Ground-state bootstrap of a soft mode with three components

On the whole of ℝ³, with ħ = 1, H = ½(p_x² + p_y² + p_z²) + V and
  V = 0.5(x² + y² + z²) + 0.5(x² + y² + z²)².
Bound the ground energy E₀ on both sides.

Bounds, including derived ones, are rounded outwards (lower ones down, upper ones up). Widths and growth factors come from the printed numbers, and keep two significant digits.

Expanded, V = 0.5x⁴ + x²y² + x²z² + 0.5y⁴ + y²z² + 0.5z⁴ + 0.5x² + 0.5y² + 0.5z². The ground state is invariant under z → −z, y → −y, x → −x, (y, z) → (z, y) and (x, y) → (y, x). The partial derivatives of V are
  V_x = 2x³ + 2xy² + 2xz² + x
  V_y = 2x²y + 2y³ + 2yz² + y
  V_z = 2x²z + 2y²z + 2z³ + z
Stationarity, ⟨[H, O]⟩ = 0, gives
  O = xp_x: ⟨p_x²⟩ = 2⟨x⁴⟩ + 2⟨x²y²⟩ + 2⟨x²z²⟩ + ⟨x²⟩
So E₀ = ⟨ε⟩, with ε = 1.5x⁴ + 3x²y² + 3x²z² + 1.5y⁴ + 3y²z² + 1.5z⁴ + x² + y² + z².

Every state has ⟨O†O⟩ ≥ 0, and the ground state also has ⟨O†[H, O]⟩ ≥ 0, as O cannot lower its energy. For O = ∂_x + W, with a polynomial W, these are ⟨P⟩ ≥ 0 and ⟨N⟩ ≥ 0, where
  P = xV_x + W² − W_x, N = ½V_xx − 2WV_x + 0.5|∇W|², and likewise in the other variables.

From below:
  O = ∂_x + 1.7x: P₁ = 2x⁴ + 2x²y² + 2x²z² + 3.89x² − 1.7
  O = ∂_y + 1.7y: P₂ = 2x²y² + 2y⁴ + 2y²z² + 3.89y² − 1.7
  O = ∂_z + 1.7z: P₃ = 2x²z² + 2y²z² + 2z⁴ + 3.89z² − 1.7
  ε − 0.5P₁ − 0.5P₂ − 0.5P₃ = 0.5x⁴ + x²y² + x²z² + 0.5y⁴ + y²z² + 0.5z⁴ − 0.945x² − 0.945y² − 0.945z² + 2.55
This equals 2.09 + vᵀGv, where the positive pivots of G's Gaussian elimination show that it is a sum of squares:
  v = (x² + y² + z², 1), G = [0.5, −0.4725; −0.4725, 0.46], pivots ≈ 0.50, 0.013
Hence E₀ ≥ 2.09.

From above:
  O = ∂_x + 2.1x: N₄ = −8.4x⁴ − 8.4x²y² − 8.4x²z² − 1.2x² + y² + z² + 2.705
  O = ∂_y + 2.1y: N₅ = −8.4x²y² − 8.4y⁴ − 8.4y²z² + x² − 1.2y² + z² + 2.705
  O = ∂_z + 2.1z: N₆ = −8.4x²z² − 8.4y²z² − 8.4z⁴ + x² + y² − 1.2z² + 2.705
  −ε − 0.25N₄ − 0.25N₅ − 0.25N₆ = 0.6x⁴ + 1.2x²y² + 1.2x²z² + 0.6y⁴ + 1.2y²z² + 0.6z⁴ − 1.2x² − 1.2y² − 1.2z² − 2.02875
This equals −2.64 + vᵀGv:
  v = (x² + y² + z², 1), G = [0.6, −0.6; −0.6, 0.61125], pivots ≈ 0.60, 0.011
Hence E₀ ≤ 2.64.

Give weight 1 to x, y and z and weight 2 to each momentum. Both conditions, for all O up to a total weight, and stationarity, for products of two such O, form a semidefinite program in the moments. Its least and greatest ⟨H⟩ bound E₀, and its duals are checked exactly. The width between the bounds is relative to the zero-point energy, E₀ − min V ≈ 2.32.

constraints | free moments | lower | upper | width | seconds
⟨V⟩ with position moments only | 3 | 0 | none | — | 0.01
weight 2, without ⟨O†[H, O]⟩ ≥ 0 | 3 | 2.10 | none | — | 0.03
weight 2 (13 operators) | 3 | 2.10 | 2.63 | 0.23 | 0.04
weight 3 (32 operators) | 7 | 2.3232 | 2.348 | 0.011 | 0.1
weight 4 (71 operators) | 13 | 2.32440616 | 2.32461 | 8.8×10⁻⁵ | 0.3
weight 5 (140 operators) | 22 | 2.32440634 | 2.32440639 | 2.2×10⁻⁸ | 0.6

Trial states give E₀ ≤ 2.3301 (Hartree product) and E₀ ≤ 2.32440636 (24 oscillator states a variable). The bootstrap's upper bound passes the first at weight 4.

With constraints left out at weight 4, each bound's distance from the opposite end of the best interval, [2.32440634, 2.32440636], grows by the factor in brackets:

restriction | lower | upper
momenta appear in no product | 2.3188 (×28000) | 2.63 (×1500)
no O above weight 2 mixes three variables | 2.3244027 (×18) | 2.32461 (×1.0)
⟨O†O⟩ only without momenta | 1.89 (×2.2×10⁶) | 2.341 (×81)
⟨O†[H, O]⟩ ≥ 0 only to weight 3, stationarity kept | 2.3232 (×6000) | 2.348 (×120)
⟨O†O⟩ only to weight 3 | 2.32377 (×3200) | 2.3278 (×17)

The same constraints bound other means. The further columns are uncertified.

mean of | certified at weight 4 | a loose optimum at weight 2, without ⟨O†[H, O]⟩ ≥ 0 | Hartree product state
x² | [0.26694, 0.26709] | 0.2991 | 0.27
x²y² | [0.06768, 0.06773] | 0.030 | 0.070
x⁴ | [0.20307, 0.20318] | 0.2087 | 0.20
p_x² | [0.94404, 0.94418] | 0.84 | 0.95

The loose optimum has ⟨x⁴⟩/⟨x²⟩² = 2.33, while the true ratio is in [2.846, 2.852]. The variance of x is at least 0.266, so the dipole sum rule makes its polarizability at least 4 × 0.266² ≥ 0.283. The harmonic approximation min V + ½Σω, with min V ≈ 0 and ω ≈ 1, 1, 1, gives 1.5, which is provably too low.